A band-filling lower bound for the attractive Hubbard model on the zigzag ladder at n = 1

Spin-½ electrons move on an infinite one-dimensional lattice. The bonds are of two types:
  α (first neighbours): j–(j+1), with t = 1
  β (second neighbours): j–(j+2), with t = −0.5
Each site has four bonds.

  H = −Σ_bonds t T_ij + Σ_sites U d_i,

with T_ij = Σ_σ (c†_iσ c_jσ + h.c.), n_i = n_i↑ + n_i↓ and d_i = n_i↑ n_i↓. Here U = −4. There is n = 1 electron per site, and e is the ground-state energy per site. How well does Pauli's principle for the Hubbard operators bound e?

Bounds are rounded outwards (lower ones down, upper ones up). Gaps and percentages come from the printed numbers.

All sites are equivalent, so a ground state averaged over lattice symmetries and spin rotations has ⟨n_iσ⟩ = 1/2. Split c_σ into ξ_σ = c_σ(1 − n_−σ) and η_σ = c_σ n_−σ. Their mean anticommutators are 1/2 and 1/2, with no cross term. On a site Σ_σ η†η = 2d and ξ†η = 0, so for any μ and λ, H − μN is a quadratic form in (ξ, η). Each level ε of the hopping matrix gives it the block [[ε − μ, ε − λ], [ε − λ, ε − μ − 2]]. Since 0 ≤ A†A ≤ {A, A†} for any sum A of these operators, the matching block of occupations lies between 0 and diag(1/2, 1/2). Its least energy f is the sum of the negative eigenvalues of that diagonal matrix times the form's block. They solve E² − τE + D = 0, with τ the product's trace and D its determinant. With both spins,
  e ≥ μ + 2 avg f(ε),
where avg is the mean over the levels.

The band is ε = −2 cos k + cos 2k. Let w sum the products of t over the walks of j steps from the origin to each site. By j:
    1: 1 on (−1), (1); −0.5 on (−2), (2). Σw² = 2.5.
    2: 2.5 on (0); −1 on (−3), (−1), (1), (3); 1 on (−2), (2); 0.25 on (−4), (4). Σw² = 12.375.
    3: 4.5 on (−1), (1); −3.375 on (−2), (2); −3 on (0); 1.75 on (−3), (3); −1.5 on (−4), (4); 0.75 on (−5), (5); −0.125 on (−6), (6). Σw² = 84.0625.
    4: 12.375 on (0); −9.5 on (−1), (1); 8.5 on (−2), (2); −7.5 on (−3), (3); 4.25 on (−4), (4); −2.5 on (−5), (5); 1.5 on (−6), (6); −0.5 on (−7), (7); 0.0625 on (−8), (8). Σw² = 82467/128.
The moment M_j = avg ε^j is (−1)^j w at the start, and M_2j = Σw². These and longer walks give M_1 = 0, M_2 = 2.5, M_3 = 3, M_4 = 12.375, M_5 = 27.5, M_6 = 84.0625, M_7 = 223.125 and M_8 = 82467/128.

A site's |t| add up to 3, so x = ε/3 lies in [−1, 1], and any polynomial p(x) ≤ f there gives a bound. It suffices that p ≤ 0, p ≤ τ and p² − τp + D ≥ 0, which exact root isolation confirms. The mean of x^j is M_j/3^j, shown rounded where it is long.
  μ = −0.9, λ = 0: τ = ε − 0.1, D = −0.05ε − 0.2475, p = −1.203x² + 1.5x − 0.652, and −0.9 + 2(−0.652 − 1.203 × 5/18) gives e ≥ −2.8724.
  μ = −1.2, λ = −0.5: τ = ε + 0.2, D = −0.15ε − 0.3025, p = −0.165x⁴ + 0.818x³ − 1.283x² + 0.899x − 0.49, and −1.2 + 2(−0.49 − 1.283 × 5/18 + 0.818 × 1/9 − 0.165 × 11/72) gives e ≥ −2.7615.
  μ = −1.4, λ = −0.5: τ = ε + 0.4, D = −0.05ε − 0.2725, p = 0.122x⁶ − 0.574x⁵ + 0.339x⁴ + 0.943x³ − 1.474x² + 0.892x − 0.373, and −1.4 + 2(−0.373 − 1.474 × 5/18 + 0.943 × 1/9 + 0.339 × 11/72 − 0.574 × 55/486 + 0.122 × 0.11531) gives e ≥ −2.7536.
For the last, with each entry rounded from its exact value:
ε | τ | D | roots | f | p
−3 | −2.600 | −0.123 | −2.646, 0.046 | −2.646 | −2.647
−2.25 | −1.850 | −0.160 | −1.933, 0.083 | −1.933 | −2.004
−1.5 | −1.100 | −0.198 | −1.257, 0.157 | −1.257 | −1.264
−0.75 | −0.350 | −0.235 | −0.690, 0.340 | −0.690 | −0.701
0 | 0.400 | −0.273 | −0.359, 0.759 | −0.359 | −0.373
0.75 | 1.150 | −0.310 | −0.225, 1.375 | −0.225 | −0.227
1.5 | 1.900 | −0.348 | −0.168, 2.068 | −0.168 | −0.172
2.25 | 2.650 | −0.385 | −0.138, 2.788 | −0.138 | −0.143
3 | 3.400 | −0.423 | −0.120, 3.520 | −0.120 | −0.125

Upper bounds come from trial states. Uncorrelated sites, filled at random so as to minimize just the on-site terms, have energy −2. A BCS state (on-site pair amplitudes up to 0.39) gives e ≤ −2.5419. Matrix-product states of bond dimension 16, 40 and 100 give e ≤ −2.6063, −2.6106 and −2.6111. A gap is the distance from a lower bound to −2.6111, relative to the energy −2 + 2.6111 = 0.6111 gained over the uncorrelated sites.

Higher degrees use longer walks:
highest degree allowed | μ | λ | lower bound | gap | seconds
2 | −0.9 | 0 | −2.8724 | 43% | 0.2
4 | −1.2 | −0.5 | −2.7615 | 25% | 0.2
6 | −1.4 | −0.5 | −2.7536 | 23% | 0.2
8 | −1.37 | −0.43 | −2.7441 | 22% | 0.2
12 | −1.35 | −0.43 | −2.7435 | 22% | 0.3
16 | −1.35 | −0.43 | −2.7433 | 22% | 0.7
24 | −1.35 | −0.43 | −2.7433 | 22% | 2

Bounding the two parts of H separately gives −1.2794 for the free band (at degree 24) and −2 for the on-site term, or −3.2794 together, a gap of 109%. The table's last row closes 80% of that. With λ = μ, so that no multiple of ξ†η = 0 is added to H − μ Σ c†c, degree 24 gives −2.9284 in place of −2.7433.

Anderson's bound instead spreads one cell of H − μN over equivalent terms of an operator h on the sites 0 1 2 3 4 5, numbered from 1, and takes its lowest level over all particle numbers. The best weights, at μ = −2.53, round to
  h = −0.16(T_12 + T_56)/2 − 0.49(T_23 + T_45)/2 − 0.35 T_34 + 0.19(T_13 + T_46)/2 + 0.31(T_24 + T_35)/2 + 0.04(d_1 + d_6)/2 − 1.29(d_2 + d_5)/2 − 2.75(d_3 + d_4)/2 + 0.01(n_1 + n_6)/2 + 0.83(n_2 + n_5)/2 + 1.69(n_3 + n_4)/2.
With 0, 1, 2, … electrons the lowest levels are about 0.00, −0.02, −0.088, −0.098, −0.125, −0.131, −0.130, −0.129, −0.123, 0.04, 0.12, 0.80, 1.06. The proved minimum gives e ≥ −0.1309 − 2.53 = −2.6609. A separate certificate, not shown, has less rounded coefficients, and its own minimum over all particle numbers gives −2.6601.
Below, U varies, and new upper bounds are from mean-field states.
U | separate parts | degree 24 | cluster | upper bound
−1 | −1.7794 | −1.5834 | −1.6071 | −1.5278
−2 | −2.2794 | −1.9444 | −1.9241 | −1.8194
−4 | −3.2794 | −2.7433 | −2.6601 | −2.6111
−8 | −5.2794 | −4.5037 | −4.3888 | −4.3008
−16 | −9.2794 | −8.2917 | −8.2044 | −8.1547
The cluster beats the degree-24 bound at U = −2, −4, −8 and −16.

Result: −2.6601 ≤ e ≤ −2.6111, a gap of 8.0%. The lower bound comes from the separate certificate for the cluster. The best mean-field energy found, −2.5419, is too high by 0.0692 to 0.1182.